The Lipkin–Meshkov–Glick model with 14 fermions: bounds from sums of squares

14 fermions occupy two 14-fold levels a distance 8 apart, in the multiplet of largest quasi-spin. They have the pair-scattering term −(S₊² + S₋²)/2 and an exchange term −(S_x² + S_y²). On the 15 states of S = 7, with [S_x, S_y] = iS_z,
H = −2 S_x² + 8 S_z.
Bound the lowest eigenvalue E.

Bounds are rounded outwards (lower ones down, upper ones up). Gaps and percentages come from the printed numbers, unless stated otherwise.

A coherent state along the unit vector n has ⟨S_x²⟩ = 45.5 n_x² + 3.5, so ⟨H⟩ = −91 n_x² + 56 n_z − 7. At n = (√0.905136, 0, −0.308), E ≤ −106.6153. At the unrounded minimum the curvatures of ⟨H⟩/S are 23.538 and 26.000, so harmonic fluctuations would lower its −106.61538 by (√26.000 − √23.538)²/4, to −106.63068 (uncertified). With m the projection on the unrounded best n, the states m = 6 and 5 lie 24.8 and 46.1 above m = 7, and |⟨7|H|5⟩| ≈ 0.903. Mixing m ≥ 5 gives E ≤ −106.63320 and m ≥ 3 gives E ≤ −106.63358.

Berezin–Lieb. H is an integral over coherent-state projectors, which resolve the identity, of a function found by S_x → 8 n_x and S_x² → 8·8.5 n_x² − 4. So E is at least that function's minimum on the sphere. The function is −136 n_x² + 64 n_z + 8. Adding 136 (n² − 1) and completing squares, E ≥ 8 − 136 − 32²/136 ≥ −135.5295.

Real squares. Adding 2 times the Casimir S_x² + S_y² + S_z² = 56 gives H + 112 = 2 S_y² + 2 S_z² + 8 S_z. Completing each square, E ≥ −112 − 4²/2 ≥ −120.0000. Equality would need the sharp values S_y = 0 and S_z = −2, against ΔS_x ΔS_y ≥ |⟨S_z⟩|/2 = 1.

Complex squares are positive too, and bring in the commutators:
A = 0.0008 S_x − 0.04 iS_y, A†A = 0.00000064 S_x² + 0.0016 S_y² + 0.000032 S_z,
B = 2.0008 S_z + 3.98, B†B = 4.00320064 S_z² + 15.926368 S_z + 15.8404.
With 2.0008 times the Casimir,
H + 112.0448 = 0.0008 S_x² + 2.0008 S_y² + 2.0008 S_z² + 8 S_z = A†A/0.0008 + B†B/2.0008 + r S_y² − 3.98²/2.0008,
where r = 2.0008 − 0.04²/0.0008 ≈ 0.00080 > 0. So E ≥ −112.0448 − 3.98²/2.0008 ≥ −119.9619.

Diagonalization gives E ≤ −106.633637, which is about 0.0183 below the best coherent state's −106.61538. Gaps are shares of that 0.0183. The ground state's unrounded moments give ⟨A†A/0.0008⟩ ≈ 6.6, ⟨B†B/2.0008⟩ ≈ 6.8 and ⟨r S_y²⟩ ≈ 0.0026. The harmonic estimate is too high by 16%. The best sums of squares of polynomials of degree d in the spin give these bounds, beside the (uncertified) moments of their dual solutions. Each row has its own certificate, which isn't printed, so d = 1 can beat the rounded squares above.
d | operators | E ≥ | gap | ⟨S_x²⟩ | ⟨S_y²⟩ | ⟨S_z²⟩ | ⟨S_z⟩ | time
1 | 4 | −119.961738 | 72831% | 52.02 | 0.02 | 3.96 | −1.99 | 20 ms
2 | 9 | −106.651035 | 95% | 44.64 | 3.20 | 8.16 | −2.17 | 50 ms
3 | 16 | −106.634077 | 2.4% | 44.66 | 3.31 | 8.03 | −2.16 | 0.1 s
4 | 25 | −106.633648 | 0.060% | 44.66 | 3.31 | 8.03 | −2.16 | 0.4 s
exact | – | −106.633638 | – | 44.66 | 3.31 | 8.02 | −2.16 | –

For other spins, with the linear terms multiplied by S/7, the energy, that scale and each method's gap are below. The row S = 7 uses the figures above, and the others unrounded ones.
S | E ≤ | scale | Berezin–Lieb | real squares | d = 1 | d = 2
7/2 | −26.8630 | 0.0297 | 52030% | 22370% | 22258% | 71%
7 | −106.6336 | 0.0183 | 157901% | 73040% | 72831% | 95%
14 | −425.2147 | 0.0295 | 188710% | 90661% | 90522% | 43%
28 | −1698.3808 | 0.0535 | 204459% | 100164% | 100084% | 20%